Two-electron density-matrix bounds for the borylmethyl radical (H₂BCH₂), (7e, 8o)

The model geometry is planar C2v, with these bond lengths in Å: B–C 1.54; C–H1, C–H2 1.09; B–H3, B–H4 1.20. Angles: H1–C–B 123°, H3–B–C 120°. H is the Coulomb Hamiltonian of 7 electrons in the 8 natural orbitals of a ²B₁ CASSCF/def2-SVP solution, with 4 inner orbitals (3 a₁, 1 b₂) kept full. This finite model is defined by its integrals in double precision, and its lower bounds say nothing about the continuum.

Orbitals (C2v labels; main atomic weights; outer means beyond the valence shells):
1 (a₁): σ(B–C); C 2s 42%, B 2p 30%
2 (a₁): σ(B–C, C–H); C 2p 46%, H1/H2 1s 37%
3 (b₂): σ(C–H); C 2p 55%, H1/H2 1s 44%
4 (b₁): π(B–C); C 2p 80%, B 2p 19%
5 (a₁): σ*(C–H); H1/H2 1s 52%, C 2s 31%
6 (b₂): σ*(C–H); H1/H2 1s 52%, C 2p 38%
7 (a₁): σ*(B–C); B 2p 30%, B 2s 24%, C 2p 22%
8 (b₁): partly outer C p

The determinant Φ with occupations |22210000⟩ and unpaired spins up lies at −64.7737 hartree. E is H's lowest doublet eigenvalue, in millihartree (mEh) from there, and −E will be called the correlation energy. How closely does each positivity condition bound E, and what does it forbid?

Energy bounds are rounded outwards (lower ones down, upper ones up). The gaps and percentages that follow come from the printed numbers, and are rounded down where marked ≥.

⟨H⟩ is linear in the one- and two-electron density matrices (the moments), so its minimum under conditions that every state obeys is a lower bound, here certified in interval arithmetic. The minimizing moments are called the optimum. With annihilators a, occupations n = a†a and their total N, ⟨B†B⟩ ≥ 0 for any linear combination B of monomials aa (D), a†a† (Q) or a†a (G). For aaa (T1) or a†aa (T2), the three-electron terms cancel in ⟨B†B + BB†⟩ ≥ 0. With S_z = S = 1/2, the sum rules are ⟨X(N↑ − 4)⟩ = ⟨X(N↓ − 3)⟩ = ⟨XS₊⟩ = 0 for X = 1 or a†a. They fix 6 ↑↑, 12 ↑↓ and 3 ↓↓ electron pairs, and 6, 20 and 10 hole pairs. The 876 distinct moments fill blocks of these sizes.
operators | A₁ | A₂ | B₁ | B₂
D, Q, ΔS_z = 0 | 24 | 8 | 16 | 16
D, Q, ΔS_z = ±1 | 8 | 4 | 8 | 8
G, ΔS_z = 0 | 48 | 16 | 32 | 32
G, ΔS_z = ±1 | 24 | 8 | 16 | 16
T1, ΔS_z = ±1/2 | 64 | 48 | 56 | 56
T1, ΔS_z = ±3/2 | 12 | 16 | 14 | 14
T2, ΔS_z = ±1/2 | 224 | 144 | 184 | 184
T2, ΔS_z = ±3/2 | 64 | 48 | 56 | 56

H couples Φ by V = 154 mEh to a function with occupations |21111100⟩ that lies Δ = 1987 above it, so those two alone reach about Δ/2 − √(V² + Δ²/4) = −12. Full CI (588 ²B₁ functions) gives a state Ψ with the leading weights |22210000⟩ 0.964, |21111100⟩ 0.0061, |22010200⟩ 0.0037, |12200011⟩ 0.0031, |20212000⟩ 0.0028, |02210020⟩ 0.0024 and occupations 1.983, 1.979, 1.977, 0.992, 0.022, 0.021, 0.017, 0.010. Ψ proves E ≤ −70.3706 and is numerically exact, so a lower bound's gap to that is its own slack. Among cheaper upper bounds, CISD (78 functions) gives −68.1, CISDT (248 functions) gives −68.45 and CISDTQ (460 functions) gives −70.339, with excitations counted by orbital occupations.

In the ladder, Pauli caps each spin orbital at one electron. An eigenvalue is the least value of a condition's mean square over B with coefficients of norm 1, and the last column has those below −10⁻⁵ of the next two conditions, at each optimum.
conditions | E ≥ | gap | gap over −E | seconds | eigenvalues
D | −2521 | 2450.6294 | 3482% | 0.5 | Q −2.0, G −6.9
D+Pauli | −1536 | 1465.6294 | 2083% | 0.5 | Q −0.99, G −3.2
DQ | −365 | 294.6294 | 419% | 0.6 | G −0.92, T1 −0.15
DG | −81.25 | 10.8794 | 15% | 0.8 | Q −0.017, T1 −0.017
DQG | −79.59 | 9.2194 | 13% | 0.8 | T1 −0.0069, T2 −0.010
DQG+T1 | −72.72 | 2.3494 | 3.3% | 1.8 | T2 −0.0013
DQG+T2 | −70.5631 | 0.1925 | 0.27% | 9.5 | –
DQG+T1+T2 | −70.5628 | 0.1922 | 0.27% | 7.3 | –

D alone lets orbital 1 [σ(B–C)] hold 2.64 electrons, and Pauli closes 40% of the D gap.

The D+Pauli optimum violates Q, for example on orbitals 1 [σ(B–C)] and 3 [σ(C–H)]. For B = a†₁↑a†₃↓, B†B = (1−n₁↑)(1−n₃↓) = 1 − n₁↑ − n₃↓ + n₁↑n₃↓ has the mean 0.001 in Ψ, but −0.852 in that optimum. In all, Q closes 80% of the D+Pauli gap. Imposing this inequality alone gives E ≥ −1529, or 0.6% of the gain from Q. All of Q on these 2 orbitals gives E ≥ −1436, or 8.5% of that gain.

The DQ optimum violates G, for example on orbitals 3 [σ(C–H)], 4 [π(B–C)], 6 [σ*(C–H)] and 8 [partly outer C p]. Take B₁ = a†₆↑a₃↑, B₂ = a†₄↑a₈↑ and B₃ = a†₃↓a₆↓.
rounded mean of | Ψ | DQ
B₁†B₁ = n₃↑(1−n₆↑) = n₃↑ − n₃↑n₆↑ | 0.987 | 0.939
B₂†B₂ = (1−n₄↑)n₈↑ = n₈↑ − n₄↑n₈↑ | 0.008 | 0.060
B₃†B₃ = (1−n₃↓)n₆↓ = n₆↓ − n₃↓n₆↓ | 0.008 | 0.057
B₁†B₂ = a†₃↑a₆↑a†₄↑a₈↑ = a†₃↑a†₄↑a₈↑a₆↑ | −0.026 | −0.248
B₁†B₃ = a†₃↑a₆↑a†₃↓a₆↓ = a†₃↑a†₃↓a₆↓a₆↑ | −0.061 | −0.241
B₂†B₃ = a†₈↑a₄↑a†₃↓a₆↓ = −a†₃↓a†₈↑a₆↓a₄↑ | 0.005 | 0.000
For B = B₁ + 2B₂ + 2B₃, the last column gives ⟨B†B⟩ = 0.939 + 4×0.060 + 4×0.057 − 4×0.248 − 4×0.241 + 8×0.000 = −0.549, against 0.743 in Ψ. In all, G closes 97% of the DQ gap. Imposing this 3×3 block alone gives E ≥ −358, or 2.5% of the gain from G. All of G on these 4 orbitals gives E ≥ −340, or 8.8% of that gain.

The DG optimum violates Q, for example on orbitals 2 [σ(B–C, C–H)], 3 [σ(C–H)] and 5 [σ*(C–H)]. Take B₁ = a†₅↑a†₅↓, B₂ = a†₃↑a†₃↓ and B₃ = a†₂↑a†₂↓.
rounded mean of | Ψ | DG
B₁†B₁ = (1−n₅↑)(1−n₅↓) = 1 − n₅↑ − n₅↓ + n₅↑n₅↓ | 0.9831 | 0.9845
B₂†B₂ = (1−n₃↑)(1−n₃↓) = 1 − n₃↑ − n₃↓ + n₃↑n₃↓ | 0.0056 | 0.0053
B₃†B₃ = (1−n₂↑)(1−n₂↓) = 1 − n₂↑ − n₂↓ + n₂↑n₂↓ | 0.0040 | 0.0048
B₁†B₂ = a₅↓a₅↑a†₃↑a†₃↓ = a†₃↑a†₃↓a₅↓a₅↑ | −0.0402 | −0.0581
B₁†B₃ = a₅↓a₅↑a†₂↑a†₂↓ = a†₂↑a†₂↓a₅↓a₅↑ | −0.0529 | −0.0679
B₂†B₃ = a₃↓a₃↑a†₂↑a†₂↓ = a†₂↑a†₂↓a₃↓a₃↑ | 0.0033 | −0.0017
For B = B₁ + 5B₂ + 6B₃, the last column gives ⟨B†B⟩ = 0.9845 + 25×0.0053 + 36×0.0048 − 10×0.0581 − 12×0.0679 − 60×0.0017 = −0.2080, against 0.4283 in Ψ. In all, Q closes 15% of the DG gap. Imposing this 3×3 block alone gives E ≥ −81.11, or 8.4% of the gain from Q. All of Q on these 3 orbitals gives E ≥ −81.11, or 8.4% of that gain.

The DQG optimum violates T1, for example on orbitals 2 [σ(B–C, C–H)], 3 [σ(C–H)] and 5 [σ*(C–H)]. For B = a₅↑a₃↓a₂↓ (braces are anticommutators), {B†, B} = n₂↓n₃↓n₅↑ + (1−n₂↓)(1−n₃↓)(1−n₅↑) = 1 − n₂↓ − n₃↓ − n₅↑ + n₂↓n₃↓ + n₂↓n₅↑ + n₃↓n₅↑ has the mean 0.0026 in Ψ, but −0.0012 in that optimum. In all, T1 closes 75% of the DQG gap. Imposing this inequality alone gains next to nothing. All of T1 on these 3 orbitals gives E ≥ −79.56, or 0.4% of the gain from T1.

The DQG optimum violates T2, for example on orbitals 1 [σ(B–C)], 4 [π(B–C)], 5 [σ*(C–H)] and 8 [partly outer C p]. Take B₁ = a†₁↓a₈↑a₅↑ and B₂ = a†₄↓a₈↑a₄↑.
rounded mean of | Ψ | DQG
{B₁†, B₁} = (1−n₁↓)n₅↑n₈↑ + n₁↓(1−n₅↑)(1−n₈↑) = n₁↓ − n₁↓n₅↑ − n₁↓n₈↑ + n₅↑n₈↑ | 0.9749 | 0.9800
{B₂†, B₂} = n₄↑(1−n₄↓)n₈↑ + (1−n₄↑)n₄↓(1−n₈↑) | 0.0020 | 0.0001
{B₁†, B₂} = −[n₈↑ + (1−n₈↑)]a†₄↓a†₅↑a₄↑a₁↓ = −a†₄↓a†₅↑a₄↑a₁↓ | −0.0231 | −0.0353
In the last column the cross term's size exceeds the Cauchy–Schwarz limit √(0.9800×0.0001) = 0.0099. For B = B₁ + 18B₂, ⟨B†B + BB†⟩ = 0.9800 + 324×0.0001 − 36×0.0353 = −0.2584, against 0.7913 in Ψ. In all, T2 closes 98% of the DQG gap. Imposing this 2×2 block alone gives E ≥ −79.56, or 0.3% of the gain from T2. All of T2 on these 4 orbitals gives E ≥ −79.42, or 1.9% of that gain.

The DQG+T1 optimum violates T2, for example on orbitals 3 [σ(C–H)], 4 [π(B–C)], 6 [σ*(C–H)], 7 [σ*(B–C)] and 8 [partly outer C p]. Take B₁ = a†₈↓a₄↑a₃↑, B₂ = a†₇↓a₇↑a₆↑, B₃ = a†₄↓a₈↑a₆↑ and B₄ = a†₈↓a₈↑a₆↑, with {B₁†, B₂} = {B₁†, B₃} = 0.
rounded mean of | Ψ | DQG+T1
{B₁†, B₁} = n₃↑n₄↑(1−n₈↓) + (1−n₃↑)(1−n₄↑)n₈↓ = n₈↓ + n₃↑n₄↑ − n₃↑n₈↓ − n₄↑n₈↓ | 0.979113 | 0.978012
{B₂†, B₂} = n₆↑n₇↑(1−n₇↓) + (1−n₆↑)(1−n₇↑)n₇↓ | 0.003927 | 0.003942
{B₃†, B₃} = (1−n₄↓)n₆↑n₈↑ + n₄↓(1−n₆↑)(1−n₈↑) | 0.002155 | 0.002407
{B₄†, B₄} = n₆↑n₈↑(1−n₈↓) + (1−n₆↑)(1−n₈↑)n₈↓ | 0.001431 | 0.001246
{B₁†, B₄} = [(1−n₈↓) + n₈↓]a†₃↑a†₄↑a₈↑a₆↑ = a†₃↑a†₄↑a₈↑a₆↑ | −0.026330 | −0.027308
{B₂†, B₃} = −[n₆↑ + (1−n₆↑)]a†₄↓a†₇↑a₈↑a₇↓ = −a†₄↓a†₇↑a₈↑a₇↓ | 0.000741 | 0.000694
{B₂†, B₄} = [n₆↑ + (1−n₆↑)]a†₇↑a†₈↓a₈↑a₇↓ = a†₇↑a†₈↓a₈↑a₇↓ | −0.000881 | −0.001057
{B₃†, B₄} = −[n₆↑n₈↑ − (1−n₆↑)(1−n₈↑)]a†₈↓a₄↓ = (1 − n₆↑ − n₈↑)a†₈↓a₄↓ | −0.000832 | −0.000965
For B = B₁ + 6B₂ + 10B₃ + 31B₄, the last column gives ⟨B†B + BB†⟩ = 0.978012 + 36×0.003942 + 100×0.002407 + 961×0.001246 − 62×0.027308 + 120×0.000694 − 372×0.001057 − 620×0.000965 = −0.043290, against 0.324064 in Ψ. In all, T2 closes 92% of the DQG+T1 gap. Imposing this 4×4 block alone gains next to nothing. All of T2 on these 5 orbitals gains next to nothing.

The optima's moments, here and above, are uncertified. In this selection, n with no arrow counts both spins, and S is an orbital's spin.
rounded mean of | Ψ | DQG+T1+T2 | DQG+T1 | DQG | DQ
n₁ | 1.983 | 1.983 | 1.981 | 1.978 | 1.867
n₂ | 1.979 | 1.979 | 1.977 | 1.974 | 1.851
n₃ | 1.977 | 1.977 | 1.975 | 1.974 | 1.858
n₄ | 0.992 | 0.992 | 0.993 | 0.994 | 1.000
n₅ | 0.022 | 0.022 | 0.023 | 0.025 | 0.114
n₆ | 0.021 | 0.021 | 0.022 | 0.024 | 0.119
n₇ | 0.017 | 0.017 | 0.018 | 0.020 | 0.115
n₈ | 0.010 | 0.010 | 0.011 | 0.013 | 0.077
a†₆↑a†₆↓a₃↓a₃↑ | −0.061 | −0.062 | −0.064 | −0.066 | −0.241
a†₅↑a†₅↓a₂↓a₂↑ | −0.053 | −0.053 | −0.057 | −0.063 | −0.142
a†₇↑a†₇↓a₁↓a₁↑ | −0.050 | −0.050 | −0.053 | −0.055 | −0.137
S₅·S₆ | −0.005 | −0.005 | −0.005 | −0.004 | 0.011
S₂·S₃ | −0.004 | −0.004 | −0.004 | −0.005 | 0.003

So −70.5628 ≤ E ≤ −70.3706. CISD provably holds at least 68.1/79.59 ≥ 85.5% of the correlation energy by DQG, and 68.1/70.5628 ≥ 96.5% by DQG+T1+T2.